When does a Dirac level dive? Critical couplings of the softened Coulomb field 1/(r⁴ + 0.00000256)^(1/4)

In the continuum in three dimensions (ħ = c = 1, unit mass), the radial Dirac equations are G′ + κG/r = (1 + E − V)F and F′ − κF/r = (1 − E + V)G. Here V = −ζf, with f = 1/(r⁴ + 0.00000256)^(1/4). For κ = −1, 1 and −2, bound the ζ at which the lowest level reaches the lower continuum, E = −1. Errors are relative to that ζ.

Bounds are rounded outwards (lower ones down, upper ones up). Errors come from the printed numbers.

At E = −1, eliminating F leaves the form ∫[(G′ + κG/r)²/(ζf) + (2 − ζf)G²] dr, which is positive until the level dives. Completing the square with any y(r) gives ζ ≥ inf L, where L = (2 + y′ − 2κy/r)/((1 + y²)f). Setting the form to zero for a trial G, with averages in G², gives ζ ≤ (1 + √(1 + PK))/P, with P = ⟨f⟩ and K = ⟨(G′/G + κ/r)²/f⟩. From a simple start, and with coefficients from convex optimization, each step adds the term that does best and can be rounded and proved in interval arithmetic, with near ties going to the shorter formula. A few of the others, picked by rank, are compared with it, using unrounded and uncertified optima. The tables give L at a few radii, the lower bound's error, and the time to round and prove it. Errors are measured from the middle of a validated node count's interval.

Take κ = −1.
1. With y = 0.9, L = (2 + 1.8/r)/(1.81f) ≥ 1.09, tightest at r ≈ 0.075.
2. Adding r/(0.1 + r) removes 87% of the error. That gain would be 89% as large with ln(1 + 100r) and 51% with r/(0.04 + r²). The constant drops out. With y = 1.69r/(0.1 + r), y′ + 2y/r = 16.9(3 + 20r)/(1 + 10r)² and L ≥ 1.324, tightest at r ≈ 0.050 and 0.29.
A node count gives 1.35889 < ζ < 1.35890.
step | L(0.02) | L(0.052) | L(0.12) | L(0.31) | L(1) | error | time
1 | 2.06 | 1.13 | 1.13 | 1.34 | 2.10 | 20% | 20 ms
2 | 1.577 | 1.325 | 1.357 | 1.325 | 1.551 | 2.6% | 50 ms
G = r e^(−9.3r) has P ≈ 8.46654 and K = ⟨9.3²/f⟩ ≈ 14.0558, so ζ ≤ 1.412 (3.9%). G = r² e^(−13r^(1/3)) has P ≈ 7.29103 and K = ⟨(1/r − 13/(3r^(2/3)))²/f⟩ ≈ 10.8896, so ζ ≤ 1.3670 (0.60%).

Take κ = 1.
1. With y = −0.9, L = (2 + 1.8/r)/(1.81f) ≥ 1.09, tightest at r ≈ 0.075.
2. Adding 1/√r removes 81% of the error. That gain would be 97% as large with 1/r. With y = 0.4 − 0.386/√r, y′ − 2y/r = −0.8/r + 0.965/r^(3/2) and L ≥ 1.426, tightest at r ≈ 0.053 and 0.29.
3. Adding 1/(0.05 + r) removes 60% of the error. That gain would be 93% as large with r e^(−100r). With y = 1.2 − 1.3/√r + 0.31/(0.05 + r), y′ − 2y/r = −2.4/r + 3.25/r^(3/2) − 12.4(1 + 30r)/(r(1 + 20r)²) and L ≥ 1.473, tightest at r ≈ 0.040 and 0.23.
A node count gives 1.5049 < ζ < 1.5050.
step | L(0.02) | L(0.045) | L(0.1) | L(0.24) | L(0.8) | error | time
1 | 2.06 | 1.18 | 1.11 | 1.26 | 1.88 | 28% | 20 ms
2 | 1.916 | 1.437 | 1.474 | 1.434 | 1.877 | 5.2% | 70 ms
3 | 1.556 | 1.478 | 1.508 | 1.474 | 1.739 | 2.1% | 0.1 s
G = r² e^(−14r) has P ≈ 6.87189 and K = ⟨(3/r − 14)²/f⟩ ≈ 15.0439, so ζ ≤ 1.64 (9.0%). G = r³ e^(−17r^(1/3)) has P ≈ 5.58951 and K = ⟨(4/r − 17/(3r^(2/3)))²/f⟩ ≈ 9.88121, so ζ ≤ 1.521 (1.1%).

Take κ = −2.
1. With y = 1, L = (2 + 4/r)/(2f) ≥ 2.1, tightest at r ≈ 0.088.
2. Adding r/(0.1 + r) removes 84% of the error. That gain would be 93% as large with ln(1 + 50r). With y = 0.16 + 1.45r/(0.1 + r), y′ + 4y/r = 0.64/r + 72.5(1 + 8r)/(1 + 10r)² and L ≥ 2.29, tightest at r ≈ 0.062 and 0.30.
3. Adding r e^(−50r) removes 44% of the error. That gain would be 97% as large with r/√(0.04 + r²). With y = 0.24 + 1.273r/(0.1 + r) − 19r e^(−50r), y′ + 4y/r = 0.96/r + 63.65(1 + 8r)/(1 + 10r)² + (950r − 95)e^(−50r) and L ≥ 2.306, tightest at r ≈ 0.050 and 0.21.
A node count gives 2.32615 < ζ < 2.32616.
step | L(0.03) | L(0.065) | L(0.13) | L(0.29) | L(0.7) | error | time
1 | 2.90 | 2.14 | 2.13 | 2.29 | 2.70 | 9.7% | 10 ms
2 | 2.634 | 2.292 | 2.319 | 2.294 | 2.392 | 1.6% | 80 ms
3 | 2.422 | 2.315 | 2.313 | 2.313 | 2.455 | 0.87% | 0.2 s
G = r² e^(−17r) has P ≈ 8.24496 and K = ⟨17²/f⟩ ≈ 42.7163, so ζ ≤ 2.401 (3.2%). G = r³ e^(−18r^(1/3)) has P ≈ 6.55122 and K = ⟨(1/r − 6/r^(2/3))²/f⟩ ≈ 31.0410, so ζ ≤ 2.3348 (0.37%).

The local and trial bounds alone prove that κ = −1 dives before κ = 1, and prove that κ = 1 dives before κ = −2. With ζ = Z/137, they put the critical charge for κ = −1 between 181.3 and 187.3.